A donor in an oblate valley and a magnetic field

The masses along x, y and z are 1, 1 and 0.5. In effective atomic units H = ½(p_x + A_x)² + ½(p_y + A_y)² + p_z² − 1/r, with A = ½(−y, x, 0) for a field B = 1. Enclose E, the lowest level with L_z = m = 0 and odd parity under z → −z, in the 3D continuum.

Bounds are rounded outwards (lower ones down, upper ones up). Gaps and percentages come from the printed numbers.

Without the attraction the spectrum starts at E₀ = 0.5, the lowest Landau level.

Lowering every inverse mass to 1 and dropping the harmonic term leaves a Coulomb level with n = 2, so E ≥ −1/(2·1·2²) ≥ −0.1250. The kinetic energy contains ½(p_x² + p_y² + p_z²) and ½p_z². Each can take part of the charge, as a Coulomb problem in 3 and 1 dimensions with n ≥ 2 and 1. Shares in the ratio 4 : 1 give E ≥ −1/10 ≥ −0.1000. From above, the trial function r e^(−λr) with nℓ = 2p has ⟨H⟩ = 0.8λ² − 0.5λ + 0.375/λ², and λ = 0.92 gives E ≤ 0.6602.

To prove E ≥ ε, show that H − ε has no negative eigenvalue. For a share t of the kinetic energy, write H − ε = [t(p² + λ²)/2 − 1/r] + W. The bracket is diagonal in the Sturmians, which are Coulomb functions with the common exponent λ and ⟨1/r⟩ = 1. Its entries are tλn − 1, with n = radial nodes + ℓ + 1, so only the first few are negative. W is a sum of squares ‖Xψ‖². Projecting each Xψ on a few Sturmians can only lower it, and leaves a finite matrix (Bazley–Fox).

Take t = 1, λ = 0.34 and ε = −0.0579, so that W = 0.125(x² + y²) + 0.5p_z² + 0.0001. Drop the last term, which is positive. Let c₁ to c₈ be ψ's coefficients on (nℓ) = 2p, 3p, 4p, 4f, 5p, 5f, 6p, 6f. The bracket is nonnegative on all others, and on these it gives
  −0.32c₁² + 0.02c₂² + 0.36c₃² + 0.36c₄² + 0.7c₅² + 0.7c₆² + 1.04c₇² + 1.04c₈².
Projected on n ≤ 4, the term in x² + y² adds
  19.08(c₁ − (3/2)c₂ + (3√10/10)c₃ − (2√10/5)c₄ − (√5/10)c₅ + (√5/5)c₆)²
  + 33.39(c₂ − (3√10/5)c₃ + (8√10/35)c₄ + (3√5/5)c₅ − (22√5/35)c₆ − (2√35/35)c₇ + (6√10/35)c₈)².
The term in p_z² adds
  0.1997(c₁ + (33/74)c₂ − (8√10/185)c₃ − 0.6154c₄ − (6√5/185)c₅ − (18√5/185)c₆)²
  + 0.2274(c₂ + (7√10/55)c₃ + (2√10/165)c₄ − (4√5/55)c₅ − (12√5/55)c₆)²
  + 0.1947(c₃ + (2/21)c₄ + (√2/2)c₅ + (4√2/21)c₆)²
  + 0.09714(c₄ + (√2/4)c₆)²
  + 0.08500(c₅)²
  + 0.08500(c₆)².
The sum has the diagonal 19.0, 76.6, 138, 48.5, 61.9, 70.7, 4.86, 10.9. Eliminating c₈ down to c₁ gives the pivots 10.9, 1.41, 9.37, 1.85, 13.2, 1.31, 0.950, 0.037. With no negative pivots, E ≥ −0.0579.

Now every square is projected on n ≤ N + 1 and ℓ ≤ max ℓ + 1. The upper bound is Rayleigh–Ritz's on n ≤ N, with its own λ, and both are checked in interval arithmetic.
N | max ℓ | functions | λ | t | lower | upper | gap/binding | seconds, given λ
2 | 1 | 1 | 1.7 | 0.12 | 0.266 | 0.67 | 2.4 | 0.03
3 | 2 | 2 | 2.1 | 0.081 | 0.280 | 0.62 | 2.0 | 0.04
4 | 3 | 4 | 1.1 | 0.17 | 0.300 | 0.430 | 0.77 | 0.03
6 | 5 | 9 | 1.1 | 0.16 | 0.318 | 0.374 | 0.33 | 0.03
8 | 7 | 16 | 1.1 | 0.15 | 0.3262 | 0.350 | 0.14 | 0.03
11 | 10 | 30 | 1.5 | 0.1 | 0.3295 | 0.3388 | 0.055 | 0.04
15 | 14 | 56 | 1.5 | 0.1 | 0.33102 | 0.3330 | 0.012 | 0.04
21 | 18 | 108 | 2 | 0.067 | 0.331264 | 0.33170 | 0.0026 | 0.05
29 | 22 | 198 | 2.5 | 0.046 | 0.3313047 | 0.331403 | 5.8e-4 | 0.09
41 | 28 | 378 | 3 | 0.033 | 0.3313124 | 0.331324 | 6.9e-5 | 0.3
56 | 36 | 684 | 3 | 0.033 | 0.33131312 | 0.33131382 | 4.1e-6 | 0.9
The binding energy obeys 0.16868618 ≤ E₀ − E ≤ 0.16868688, and relative gaps use its lower end. The earlier lower bounds fall short of the best upper one by 271% (heaviest mass), 256% (split charge) and 231% (the worked projection).

At N = 29 and ε = 0.3313047, W = 0.477|p_x − ip_y − ½i(x − iy)|² + 0.00575(x² + y²) + 0.977p_z² + 0.0019453. Without the term in |p_x − ip_y − ½i(x − iy)|², the bound is 0.316; without x² + y², the bound is 0.320; without p_z², the bound is −0.37.

Keeping only the lowest angular momenta, at N = 29 and the same λ, with t searched afresh:
max ℓ | its weight in ψ at N = 56 (uncertified) | lower | upper
1 | 0.6020 | 0.257 | 0.60
3 | 0.2557 | 0.318 | 0.421
5 | 0.0910 | 0.3257 | 0.368
7 | 0.0323 | 0.3289 | 0.348
9 | 0.0117 | 0.3302 | 0.3387

The best Ritz function's moments (uncertified), with the first trial's in brackets, are ⟨1/r⟩ ≈ 0.285 (0.460), ⟨x² + y²⟩ ≈ 1.90 (3.54), ⟨z²⟩ ≈ 23.1 (5.32), ⟨p_x² + p_y²⟩ ≈ 0.529 (0.339) and ⟨p_z²⟩ ≈ 0.115 (0.508).

Other levels, bounded the same way:
sector | level | lower | upper | level − E ≥ | ≤
m = 0, even in z | 1 | −0.19012 | −0.19006 | −0.52144 | −0.52137
m = −1, even in z | 1 | 0.09655 | 0.09656 | −0.23477 | −0.23475
m = −1, odd in z | 1 | 0.35663 | 0.35675 | 0.02531 | 0.02544

The sector's lowest level of H + gp_z² is concave in g, and its slope is the mean ⟨p_z²⟩. So the chords between lower bounds at ±g and E ≤ 0.33131382 enclose that mean.
g | lower at g | lower at −g | mean ≥ | ≤
0.3 | 0.35965681 | 0.28723185 | 0.094 | 0.147
0.03 | 0.33468063 | 0.32779688 | 0.1122 | 0.1173
0.003 | 0.33165640 | 0.33096836 | 0.11419 | 0.11516